An electron in a nanocrystal of tetrahedral symmetry with 26 facets

In nm, the crystal is cut out by x ≤ 3, x + y − z ≤ 6, x + y + z ≤ 5 and 2x + y + z ≤ 7, with their images under permutations of x, y and z and changes of two signs. Bound the lowest eigenvalue λ of the continuum −∇² with hard walls, and the confinement energy 38.1λ/m meV for an effective mass of m = 0.2 electron masses.

Bounds are rounded outwards (lower ones down, upper ones up). Gaps, percentages and energies in meV come from the printed bounds.

facet | copies | corners | area | distance from (0, 0, 0) | copies×area/distance
x = 3 | 6 | (3, 1, −2), (3, 2, −1), (3, −1, 2), (3, −2, 1) | 6 | 3 | 12
x + y − z = 6 | 4 | (13/5, 4/5, −13/5), (2, 1, −3), (1, 2, −3), (4/5, 13/5, −13/5), (1, 3, −2), (2, 3, −1), (13/5, 13/5, −4/5), (3, 2, −1), (3, 1, −2) | 33√3/10 | 2√3 | 33/5
x + y + z = 5 | 4 | (2, 2, 1), (1, 2, 2), (2, 1, 2) | √3/2 | 5√3/3 | 6/5
2x + y + z = 7 | 12 | (3, 2, −1), (13/5, 13/5, −4/5), (2, 2, 1), (2, 1, 2), (13/5, −4/5, 13/5), (3, −1, 2) | 13√6/5 | 7√6/6 | 936/35

The volume is 36 + 132/5 + 10/3 + 364/5 = 2078/15, and a ball of that volume has a lower level (Faber–Krahn), so λ ≥ 0.9579. A trial state that is constant on scaled copies of the surface gives λ ≤ π²Σ(area/distance)/(3×volume) ≈ π²×46.543/(3×138.53), at most 1.106.

The section at height z or −z has the area S = 92/3 − 4z²/3 for 0 ≤ z ≤ 4/5, 76/3 + 40z/3 − 29z²/3 for 4/5 ≤ z ≤ 1, 33 − 2z − 2z² for 1 ≤ z ≤ 2, 83/3 + 16z/3 − 13z²/3 for 2 ≤ z ≤ 13/5 and 84 − 38z + 4z² for 13/5 ≤ z ≤ 3. By Faber–Krahn in the plane it costs at least V = (2.4048255…)²π/S, so the lowest level of −f″ + Vf is a lower bound. With each slab's least V, integrate −f″ + Vf = 0.918f downwards from f(3) = 0:

down to z | largest S | V ≥ | −f′/f
2.8 | 8.960 | 2.02 | 5.07
2.6 | 12.24 | 1.48 | 2.58
2.4 | 15.51 | 1.17 | 1.74
2.2 | 18.43 | 0.985 | 1.30
2 | 21.00 | 0.865 | 1.02
1.8 | 22.92 | 0.792 | 0.828
1.6 | 24.68 | 0.736 | 0.679
1.4 | 26.28 | 0.691 | 0.558
1.2 | 27.72 | 0.655 | 0.454
1 | 29.00 | 0.626 | 0.362
0.8 | 29.81 | 0.609 | 0.280
0.6 | 30.19 | 0.601 | 0.205
0.4 | 30.45 | 0.596 | 0.134
0.2 | 30.61 | 0.593 | 0.067
0 | 30.67 | 0.592 | 0.0019

With no node and f still growing at the middle, λ ≥ 0.918. Among states even under x ↔ y and x ↔ −y, Liu's Crouzeix–Raviart bound (14780 faces) puts the first two levels above 0.936 and 1.74. Given the second, Lehmann–Goerisch turns each Ritz upper bound into a lower one, here with polynomials on 128 tetrahedra:

degree | functions | lower | upper | gap/upper | time
2 | 142 | 0.982 | 1.029 | 4.6% | 30 ms
3 | 509 | 1.0072 | 1.0100 | 0.28% | 70 ms
4 | 1244 | 1.00850 | 1.00921 | 0.070% | 0.2 s
6 | 4330 | 1.00888 | 1.00900 | 0.012% | 1.0 s

With 1.00888 ≤ λ ≤ 1.00900, the energy is 192.191 to 192.215 meV, of which Faber–Krahn proves 95% and the slices 91%. The lowest level that is odd under x ↔ y lies in [2.0200, 2.0226], by the same method, so it is 192.59 to 193.12 meV higher.